Random pinning in a harmonic square lattice: the zero-point energy

Atoms of mass 1 on the infinite square lattice have one displacement x each. A site has 4 neighbours. A bond costs ½K(x_i − x_j)², with K = 1, and each site has a tether ½x². Independently, with probability 1/3, each tether is removed.
Bound the quantum ground-state energy per atom, e, with ħ = 1.

Bounds and ranges, including those in percent, are rounded outwards (lower ends down, upper ends up). Gaps and other percentages come from the printed bounds.

Let ξ = 1 or 0 be the factor on a tether's stiffness, so that ξ_k = ⟨ξᵏ⟩ = 2/3 for every k ≥ 1. With D the force-constant matrix in mass-weighted coordinates, e = ½ tr √D per atom. This is 1.092269 to 1.092270 if every ξ = 1, and 0.958067 to 0.958098 if every ξ = 0. It is jointly concave in the ξ's and, as a trace norm, jointly convex in their square roots. By Jensen's inequality, the uniform crystal with ξ = 2/3 gives e ≤ 1.0507, and that with ξ = 4/9 = ⟨√ξ⟩² gives e ≥ 1.0215. Raising one ξ lowers D^(−1/2), and with it the slope of e in any other, so e is also concave in the probability. Two pure domains thus give e ≥ 2/3 × 1.092269 + 1/3 × 0.958067 ≥ 1.0475.

At most μ₀ = 1 mode per atom can have ω > 0. The moments μ_k = tr Dᵏ per atom are sums over closed walks on the atoms. Staying has the weight (4 + ξ)/m, and stepping along a bond −K/m. Using one tether j times brings a factor ξ_j:
μ₁ = 4 + ξ₁ = 14/3
μ₂ = 20 + 8ξ₁ + ξ₂ = 26
μ₃ = 112 + 60ξ₁ + 12ξ₂ + ξ₃ = 482/3
μ₄ = 676 + 448ξ₁ + 112ξ₂ + 8ξ₁² + 16ξ₃ + ξ₄ = 9578/9

Now 2e sums ω over the modes, and μ_k sums ω²ᵏ. By Hölder's inequality, e ≤ ½√(μ₀μ₁) ≤ 1.0802 and e ≥ ½√(μ₁³/μ₂) ≥ 0.9885. Polynomials that are nonnegative for ω ≥ 0 and have no odd power beyond ω, summed over the modes, do better:
(ω − 1.5)²(ω − 2.5)²(ω² + 8ω + 19.75) = ω⁶ − 20.75ω⁴ + 238.1875ω² − 480ω + 277.734375 ≥ 0, so 960e ≤ 277.734375μ₀ + 238.1875μ₁ − 20.75μ₂ + μ₃, or e ≤ 1.0526.
ω(ω − 2)²(ω − 2.5)²(404ω³ + 3636ω² + 11821ω + 14580) = 404ω⁸ − 8682ω⁶ + 72845.25ω⁴ − 360575ω² + 364500ω ≥ 0, so 729000e ≥ 360575μ₁ − 72845.25μ₂ + 8682μ₃ − 404μ₄, or e ≥ 1.0338.

Such polynomials with n double roots need the moments up to μ_2n, and the best roots are Gauss nodes. The moments are exact, from an expansion in the fluctuations of ξ with the listed number of terms.
n | μ_2n/μ_(2n−1) | terms | e ≥ | e ≤ | gap/upper bound | seconds from n − 1 to n
2 | 6.62 | 22 | 1.0360 | 1.0522 | 1.5% | 0.002
3 | 7.23 | 70 | 1.0451 | 1.0493 | 0.40% | 0.003
4 | 7.60 | 210 | 1.04751 | 1.04876 | 0.12% | 0.004
5 | 7.84 | 610 | 1.04825 | 1.04865 | 0.038% | 0.006
6 | 8.00 | 1732 | 1.048490 | 1.048625 | 0.013% | 0.01
8 | 8.20 | 13370 | 1.048599 | 1.048616 | 0.0016% | 0.1
9 | 8.26 | 36626 | 1.048608 | 1.048615 | 0.00067% | 0.3
In all, 1.048608 ≤ e ≤ 1.048615.

The random mixture lies 0.101% to 0.104% above two pure domains. At other probabilities, with n = 12:
probability | μ₁ | μ₂ | e ≥ | e ≤ | excess over domains
0.1 | 4.9 | 28.1 | 1.079244 | 1.079245 | 0.036% to 0.037%
0.25 | 4.75 | 26.75 | 1.059595 | 1.059596 | 0.081% to 0.083%
0.5 | 4.5 | 24.5 | 1.026492 | 1.026494 | 0.127% to 0.130%
0.75 | 4.25 | 22.25 | 0.992796 | 0.992812 | 0.116% to 0.121%
0.9 | 4.1 | 20.9 | 0.972113 | 0.972187 | 0.06% to 0.08%